Five protons and five neutrons in the 0f7/2 shell with a quadrupole force: bounds on the lowest I = 11, T = 0 level

Five protons and five neutrons occupy one j = 7/2 orbit, a finite basis of 16 states. In MeV,
H = −n₀ − 0.81 n₁ − 0.47 n₂ − 0.05 n₃ + 0.33 n₄ + 0.52 n₅ + 0.33 n₆ − 0.47 n₇,
where n_J counts the pairs of angular momentum J = 0, …, 7 (isospin 1 for even J, 0 for odd). The pair energies are those of a pure quadrupole–quadrupole attraction, rounded. Bound E, the lowest of the four levels with total spin I = 11 and isospin T = 0.

Bounds are rounded outwards (lower ones down, upper ones up), and the certificate's collected terms down. Gaps and percentages come from the printed numbers.

⟨H⟩ depends only on the mean n_J ≥ 0, so minimizing it under any conditions that every state obeys bounds E from below. There are 10·9/2 = 45 pairs, so E ≥ 45·(−1) = −45. Written as a sum over pairs, T² fixes Y = n₀ + n₂ + n₄ + n₆ at T(T + 1)/2 + 3·10·8/8 = 30. Likewise I² fixes X = 2 n₁ + 6 n₂ + 12 n₃ + 20 n₄ + 30 n₅ + 42 n₆ + 56 n₇ at I(I + 1) + 10·8·j(j + 1) = 132 + 1260 = 1392. These sum rules give −19.57, at n₀ = 118/7, n₆ = 92/7 and n₇ = 15.

The square of the rank-k multipole operator (k = 2, …, 7) can't be negative. Recoupled into pairs, it is G_k = 10 + 2 Σ R_k(J) n_J ≥ 0, with R_k(J) = −8(−1)^J{7/2 7/2 J; 7/2 7/2 k} (a 6j symbol). The isovector one (k ≥ 1) is G′_k = 30 + 2 (Σ_(J even) − 3 Σ_(J odd)) R_k(J) n_J ≥ 0. The six holes form pairs too. In a channel of w = 2J + 1 (singlet) or 3(2J + 1) (triplet) states, reordering the operators counts h_J = n_J + w(1 − 2·10/16) ≥ 0 of them, so n₀ ≥ 3/4, n₁ ≥ 3/4, n₂ ≥ 15/4, n₃ ≥ 7/4, n₄ ≥ 27/4, n₅ ≥ 11/4, n₆ ≥ 39/4 and n₇ ≥ 15/4. The SO(5) quasi-spin Casimir gives n₀ = [(10 − v)(12 − v)/4 + t(t + 1)]/8 at seniority v and reduced isospin t. State counting allows (v, t) = (4, 1) and (6, 0), with n₀ = 7/4 and 3/4, so n₀ ≤ 7/4.

Of these 22 inequalities the minimum violates 13. Each step imposes the violated one that raises the bound most. Only the closest runners-up are named, and bounds come from the unrounded minima.
1. G₇ = 10 − (12870 n₀ − 10010 n₁ + 6006 n₂ − 2730 n₃ + 910 n₄ − 210 n₅ + 30 n₆ − 2 n₇)/6435 is −23.8 there. Imposing G₇ ≥ 0 gives E ≥ −11.67, at n₀ ≈ 9.44, n₁ ≈ 5.77, n₆ ≈ 20.56 and n₇ ≈ 9.23. In its place, G′₃ (which was −36) would give −12.50, G′₁ (which was −65) would give −13.09 and n₀ ≤ 7/4 would give −13.58.
2. G′₂ = 30 + (210 n₀ − 510 n₁ + 98 n₂ − 30 n₃ − 70 n₄ + 330 n₅ − 70 n₆ − 294 n₇)/105 is −18.7 there. Imposing G′₂ ≥ 0 gives E ≥ −7.36, at n₁ = 97/42, n₂ = 845/58, n₅ ≈ 2.26, n₆ = 895/58 and n₇ ≈ 10.43. In its place, n₅ ≥ 11/4 would give −7.84, n₄ ≥ 27/4 would give −9.01 and G₃ (which was −33) would give −9.44.
3. Imposing n₄ ≥ 27/4 gives E ≥ −4.39, at n₁ ≈ 1.23, n₂ ≈ 11.79, n₄ = 27/4, n₅ ≈ 2.64, n₆ ≈ 11.46 and n₇ ≈ 11.13. In its place, G₃ (which was −5.8) would give −5.91.
4. Imposing n₃ ≥ 7/4 gives E ≥ −3.93, at n₁ ≈ 0.516, n₂ ≈ 11.35, n₃ = 7/4, n₄ = 27/4, n₅ ≈ 1.77, n₆ ≈ 11.90 and n₇ ≈ 10.97. In its place, G′₁ (which was −31) would give −4.36.
5. Imposing n₅ ≥ 11/4 gives E ≥ −3.47, at n₀ ≈ 6.74, n₁ ≈ 2.37, n₃ = 7/4, n₄ = 27/4, n₅ = 11/4, n₆ ≈ 16.51 and n₇ ≈ 8.13. In its place, G′₁ (which was −27) would give −3.91.
6. Imposing n₀ ≤ 7/4 gives E ≥ −2.82, at n₀ = 7/4, n₁ ≈ 0.823, n₂ ≈ 8.14, n₃ = 7/4, n₄ = 27/4, n₅ = 11/4, n₆ ≈ 13.36 and n₇ ≈ 9.68. In its place, G₃ (which was −13) would give −2.92.
7. G′₁ = 30 − (126 n₀ − 354 n₁ + 102 n₂ − 234 n₃ + 46 n₄ − 18 n₅ − 42 n₆ + 294 n₇)/63 is −16.0 there. Imposing G′₁ ≥ 0 gives E ≥ −1.74, at n₀ = 7/4, n₁ = 19/10, n₂ = 307/48, n₃ ≈ 1.86, n₄ = 27/4, n₅ = 11/4, n₆ = 725/48 and n₇ ≈ 8.49.
8. G₃ = 10 − (462 n₀ + 286 n₁ + 22 n₂ − 186 n₃ − 202 n₄ + 6 n₅ + 238 n₆ − 98 n₇)/231 is −1.09 there. Imposing G₃ ≥ 0 gives E ≥ −1.50, at n₀ ≈ 1.29, n₁ ≈ 1.83, n₂ ≈ 6.93, n₃ ≈ 1.94, n₄ = 27/4, n₅ = 11/4, n₆ ≈ 15.03 and n₇ ≈ 8.48.
Now all 22 hold, and G₇, n₃ ≥ 7/4 and n₀ ≤ 7/4 are no longer tight. For a certificate, subtract the conditions with rounded multipliers, collect terms, and give all 45 pairs the lowest coefficient:
H ≥ H − 0.074619 G′₂ − 0.26656 h₄ − 0.5588 h₅ − 0.13645 G′₁ − 0.22147 G₃ − 0.55198 (Y − 30) − 0.022627 (X − 1392)
≥ 42.8453 − 0.9854 n₀ − 0.9854 n₁ − 0.9854 n₂ − 0.9854 n₃ − 0.9854 n₄ − 0.9854 n₅ − 0.9854 n₆ − 0.9854 n₇
≥ 42.8453 − 45·0.9854 ≥ −1.50.
Leaving out one group at a time, the linear program falls to −2.82 without the G′_k, to −2.40 without the hole pairs and to −1.74 without the odd-rank G_k, and can spare seniority or the even-rank G_k.

Trial states in this sector bound E from above. The best I = 11, T = 0 vector in 18 determinants (20 ms), with n_J ≈ 1.30, 1.19, 5.29, 2.41, 8.73, 3.87, 14.68, 7.53, gives E ≤ 1.34. (A state of greatest G₂ does as well, to two decimals.) The best vector's excess of 2.84 MeV over −1.50 comes from the certificate's terms (multiplier times value in the unrounded state), led by 0.22147·2.97 for G₃ (23%), 0.5588·1.12 for h₅ (22%), 0.13645·3.87 for G′₁ (19%), 0.26656·1.98 for h₄ (19%) and 0.074619·6.55 for G′₂ (17%).

For O of the form a†a†a† (T1) or a†a†a (T2), the three-body terms of O†O + OO† ≥ 0 cancel, which leaves 37 matrix conditions on the n_J, of size ≤ 8. Step 8 violates 16, above all T2 at rank 1/2 and isospin 1/2. That one implies −109 n₀ − 72 n₁ − 7 n₂ + 82 n₃ + 125 n₄ + 5 n₅ − 83 n₆ + 41 n₇ ≥ 0, where step 8 has −204, and this cut alone gives −0.84. With all 37, a minimum (uncertified) has n_J ≈ 1.57, 1.28, 5.29, 2.43, 8.25, 3.62, 14.88, 7.68.
conditions | E ≥ | gap | time
sum rules | −19.57 | 1834% | <1 ms
linear program | −1.50 | 249% | 3 ms
+ T1 | −1.34 | 235% | 30 ms
+ T2 | 0.69 | 57% | 70 ms
Gaps to the upper bound are shares of the 1.14 MeV of binding below 2.48, the mean energy of all T = 0 states. So 0.69 ≤ E ≤ 1.34 MeV, with the lower bound from the T2 row, whose own certificate isn't printed.

Nearby spins have these numbers of levels, two lower bounds and upper bound.
I | levels | linear program | + T1, T2 | E ≤
7 | 11 | −3.13 | −1.25 | −0.43
8 | 6 | −2.80 | −0.84 | 0.50
9 | 8 | −2.43 | −0.38 | 0.40
10 | 4 | −2.00 | 0.13 | 1.67
11 | 4 | −1.50 | 0.69 | 1.34
12 | 2 | −0.68 | 1.36 | 3.42
13 | 2 | −0.10 | 2.00 | 2.46
15 | 1 | 1.18 | 3.57 | 3.62
A further trial vector, of unrestricted spin, puts the lowest T = 0 level at or below −1.34. Run on all 14 possible spins, listed or not, the linear program leaves I ≤ 11 for it, the least bound among the rest being −0.68 at I = 12. Adding T1 and T2 leaves I ≤ 6, the least bound among the rest being −1.25 at I = 7.